Anderson's cluster bound for the Ising model in a tilted field on the infinite simple cubic lattice

Each site is bonded to its six nearest neighbours. With Pauli matrices, H = Σ J ZᵢZⱼ − Σ h Xᵢ − Σ b Zᵢ. Enclose the ground-state energy per site, e₀, for
  (a) J = −1; h = 2; b = 2
  (b) J = −1; h = 3; b = 2

Bounds are rounded outwards (lower ones down, upper ones up). Percentages come from the rounded numbers as printed.

(a) The lattice contains a square, with bonds 1–2, 1–4, 2–3, 3–4. Let K be the same model on this cluster, with J = −3; h = 2; b = 2. Its couplings total ΣJ = −12, Σh = 8, Σb = 8, which is what H has for 4 sites, counting half of each bond at a site. The lattice's symmetries reach every site and every bond, so all copies of K add up to a multiple of H. Hence e₀ is at least K's lowest level divided by that number of sites.

No off-diagonal element is positive, so by Perron–Frobenius some ground state is nonnegative and has every symmetry. Up to the site permutations (1 2 3 4) and (1 3), the amplitudes (with their weights) are ψ₁ on ↑↑↑↑ (1), ψ₂ on ↓↑↑↑ (4), ψ₃ on ↓↓↑↑ (4), ψ₄ on ↓↑↓↑ (2), ψ₅ on ↓↓↓↑ (4), ψ₆ on ↓↓↓↓ (1). The weight w counts the configurations that share an amplitude. K is symmetric for the squared norm Σ wψ², and ⟨K⟩ = Σ wψ(Kψ)/Σ wψ². On the amplitudes, K acts as
  (Kψ)₁ = −20ψ₁ − 8ψ₂
  (Kψ)₂ = −2ψ₁ − 4ψ₂ − 4ψ₃ − 2ψ₄
  (Kψ)₃ = −4ψ₂ − 4ψ₅
  (Kψ)₄ = −4ψ₂ + 12ψ₄ − 4ψ₅
  (Kψ)₅ = −4ψ₃ − 2ψ₄ + 4ψ₅ − 2ψ₆
  (Kψ)₆ = −8ψ₅ − 4ψ₆
For any positive ψ, the lowest level is a weighted average of the entry-by-entry ratios Kψ/ψ, as the overlap of ψ with that nonnegative ground state shows. So the least ratio is a lower bound (Barta). ψ = (94, 12, 3, 2, 1, 1) gives Kψ = (−1976, −252, −52, −28, −14, −12), so e₀ ≥ (−988/47)/4 = −247/47 ≥ −5.2554.

For an upper bound, give every site the unnormalized amplitudes (8, 1) on ↑, ↓, with ⟨Z⟩ = 63/65 and ⟨X⟩ = 16/65. With 3 bonds per site, e₀ ≤ −3·(63/65)·(63/65) − 2·(16/65) − 2·(63/65) ≤ −5.2489.

Hence −5.2554 ≤ e₀ ≤ −5.2489, a gap of 0.12% of the trial energy's depth below the spectrum's mean (at 0).

(b) The lattice contains a star with six arms, with bonds 1–2, 1–3, 1–4, 1–5, 1–6, 1–7. Let K be the same model on this cluster, with J = −6; h = 18 on site 1 and 3 elsewhere; b = 12 on site 1 and 2 elsewhere. Its couplings total ΣJ = −36, Σh = 36, Σb = 24, which is what H has for 12 sites.

Up to the site permutations (2 3 4 5 6 7) and (2 3), the amplitudes (with their weights) are ψ₁ on ↑↑↑↑↑↑↑ (1), ψ₂ on ↓↑↑↑↑↑↑ (1), ψ₃ on ↑↓↑↑↑↑↑ (6), ψ₄ on ↓↓↑↑↑↑↑ (6), ψ₅ on ↑↓↓↑↑↑↑ (15), ψ₆ on ↓↓↓↑↑↑↑ (15), ψ₇ on ↑↓↓↓↑↑↑ (20), ψ₈ on ↓↓↓↓↑↑↑ (20), ψ₉ on ↑↓↓↓↓↑↑ (15), ψ₁₀ on ↓↓↓↓↓↑↑ (15), ψ₁₁ on ↑↓↓↓↓↓↑ (6), ψ₁₂ on ↓↓↓↓↓↓↑ (6), ψ₁₃ on ↑↓↓↓↓↓↓ (1), ψ₁₄ on ↓↓↓↓↓↓↓ (1). Now
  (Kψ)₁ = −60ψ₁ − 18ψ₂ − 18ψ₃
  (Kψ)₂ = −18ψ₁ + 36ψ₂ − 18ψ₄
  (Kψ)₃ = −3ψ₁ − 44ψ₃ − 18ψ₄ − 15ψ₅
  (Kψ)₄ = −3ψ₂ − 18ψ₃ + 28ψ₄ − 15ψ₆
  (Kψ)₅ = −6ψ₃ − 28ψ₅ − 18ψ₆ − 12ψ₇
  (Kψ)₆ = −6ψ₄ − 18ψ₅ + 20ψ₆ − 12ψ₈
  (Kψ)₇ = −9ψ₅ − 12ψ₇ − 18ψ₈ − 9ψ₉
  (Kψ)₈ = −9ψ₆ − 18ψ₇ + 12ψ₈ − 9ψ₁₀
  (Kψ)₉ = −12ψ₇ + 4ψ₉ − 18ψ₁₀ − 6ψ₁₁
  (Kψ)₁₀ = −12ψ₈ − 18ψ₉ + 4ψ₁₀ − 6ψ₁₂
  (Kψ)₁₁ = −15ψ₉ + 20ψ₁₁ − 18ψ₁₂ − 3ψ₁₃
  (Kψ)₁₂ = −15ψ₁₀ − 18ψ₁₁ − 4ψ₁₂ − 3ψ₁₄
  (Kψ)₁₃ = −18ψ₁₁ + 36ψ₁₃ − 18ψ₁₄
  (Kψ)₁₄ = −18ψ₁₂ − 18ψ₁₃ − 12ψ₁₄
ψ = (65, 12, 13, 3, 3, 1, 1, 1, 1, 1, 1, 1, 1, 1) gives Kψ = (−4350, −792, −866, −201, −192, −64, −66, −24, −32, −32, −16, −40, 0, −48), so e₀ ≥ (−67)/12 = −67/12 ≥ −5.5834.

For an upper bound, give every site the unnormalized amplitudes (5, 1) on ↑, ↓, with ⟨Z⟩ = 12/13 and ⟨X⟩ = 5/13. With 3 bonds per site, e₀ ≤ −3·(12/13)·(12/13) − 3·(5/13) − 2·(12/13) = −939/169 ≤ −5.5562.

Hence −5.5834 ≤ e₀ ≤ −5.5562, a gap of 0.49% of the trial energy's depth below the spectrum's mean (at 0).